Four electrons in a harmonic trap with a barrier, in one dimension

Four electrons (ħ = m = 1) move in the continuum on the whole line, in the potential v(x) = 0.125x² + exp(−x²). They have the softened Coulomb repulsion w(r) = 0.5/√(r² + 0.0625). E is the lowest singlet, and E′ the lowest triplet.

Bounds, including those on orbital energies and Onsager's cost, are rounded outwards (lower ones down, upper ones up). Gaps come from the printed numbers.

Cutting the line at ±8 with Neumann conditions can only lower E, and v ≥ 8.000 outside. With one, two, three or four electrons out there, their repulsion dropped and the rest bounded as below, the energy is at least 3.402 + 8.000 = 11.402, 1.776 + 2 × 8.000 = 17.776, 0.717 + 3 × 8.000 = 24.717 or 4 × 8.000 = 32.000. So a lower bound for |x| < 8 holds on the whole line, up to 11.402.

Inside the cuts, orbitals 1 to 5 have energies of at least 0.717, 0.910, 1.494, 1.895, 2.402. Dropping w gives E ≥ 2 × 0.717 + 2 × 0.910 = 3.254.

Onsager: w is positive definite, so the four electrons with countercharges 0.6, 0.7, 0.7 and 0.6 at −2.5, −1, 1 and 2.5 have energy ≥ 0, self-terms included. In place of their repulsion, v gains 0.6w(|x + 2.5|) + 0.7w(|x + 1|) + 0.7w(|x − 1|) + 0.6w(|x − 2.5|), at a cost of ½(4 + 0.6² + 0.7² + 0.7² + 0.6²)w(0) + 0.84w(1.5) + 0.49w(2) + 0.84w(3.5) + 0.36w(5) ≤ 6.254. The new levels inside the cuts give E ≥ 2 × 1.957 + 2 × 2.120 − 6.254 = 1.900, worse than dropping w.

A preliminary trial state gives E ≤ 5.43. Bazley's inequality w ≥ P[P(w + c)⁻¹P]⁻¹P − c holds for any projection P and shift c > 0. If P keeps the orbital products with energy under the cutoff 5.43 + 6c, all others stay at or above 5.43, and a finite matrix gives the bound. Projected singly, the pairs in the orbitals (1,1,2,2), even or odd under exchange, would trade means for harmonic means:
pair | number | ⟨w⟩ | 1/⟨1/(w + 0.02)⟩ − 0.02
(1,1) even | 1 | 0.536 | 0.293
(1,2) odd | 3 | 0.483 − 0.287 ≈ 0.196 | 0.167
(1,2) even | 1 | 0.483 + 0.287 ≈ 0.770 | 0.481
(2,2) even | 1 | 0.514 | 0.233
First order is about 3.254 + 0.536 + 3 × 0.196 + 0.770 + 0.514 ≈ 5.662. The cutoff 5.55 keeps 21 singlets and gives 5.172. The best trial state's main configurations in the first eight orbitals have these uncertified weights.
orbitals | energy | in that matrix's lowest state | in the best trial state
(1,1,2,2) | 2 × 0.717 + 2 × 0.910 = 3.254 | 0.8992 | 0.8233
(1,1,2,4) | 2 × 0.717 + 0.910 + 1.895 = 4.239 | 0.0445 | 0.0702
(1,2,2,3) | 0.717 + 2 × 0.910 + 1.494 = 4.031 | 0.0409 | 0.0395
(1,2,2,5) | 0.717 + 2 × 0.910 + 2.402 = 4.939 | 0.0044 | 0.0138
(1,1,3,3) | 2 × 0.717 + 2 × 1.494 = 4.422 | 0.0052 | 0.0114
(1,2,3,4) | 0.717 + 0.910 + 1.494 + 1.895 = 5.016 | 0.0024 | 0.0070
(2,2,3,3) | 2 × 0.910 + 2 × 1.494 = 4.808 | 0.0013 | 0.0056
all others | – | 0.0021 | 0.0292

Rayleigh–Ritz with walls at ±8 gives upper bounds, and gaps are relative to w's effect, 2.16.
c | cutoff | Neumann states | lower | upper | gap | time
0.02 | 5.55 | 21 | 5.17 | 5.49 | 15% | 40 ms
0.2 | 6.63 | 54 | 5.28 | 5.45 | 7.9% | 50 ms
0.5 | 8.43 | 177 | 5.345 | 5.426 | 3.8% | 90 ms
1 | 11.43 | 718 | 5.381 | 5.418 | 1.7% | 0.50 s
At the fixed cutoff 8.43, c = 0.025 gives 5.291, c = 0.25 gives 5.325, c = 0.5 gives 5.345 and c = 0.55 gives only the omitted states' 8.43 − 6 × 0.55 = 5.13. Altogether 5.381 ≤ E ≤ 5.418.

The same method encloses the other states.
state | bound without w (inside the cuts) | main orbitals and weight | lower | upper | minus E
lowest triplet | 3.838 | (1,1,2,3), 81% | 5.736 | 5.762 | [0.318, 0.381]
lowest quintet | 5.016 | (1,2,3,4), 94% | 6.3518 | 6.3556 | [0.9338, 0.9746]
The ratio of the quintet's excitation energy to the triplet's lies in [2.45, 3.07].

Other repulsions give:
w | E | E′ − E
0.05/√(r² + 0.0625) | [3.4937, 3.4953] | [0.5560, 0.5589]
0.125/√(r² + 0.0625) | [3.8363, 3.8434] | [0.5135, 0.5257]
0.25/√(r² + 0.0625) | [4.379, 4.399] | [0.434, 0.478]
0.75/√(r² + 0.0625) | [6.266, 6.324] | [0.207, 0.308]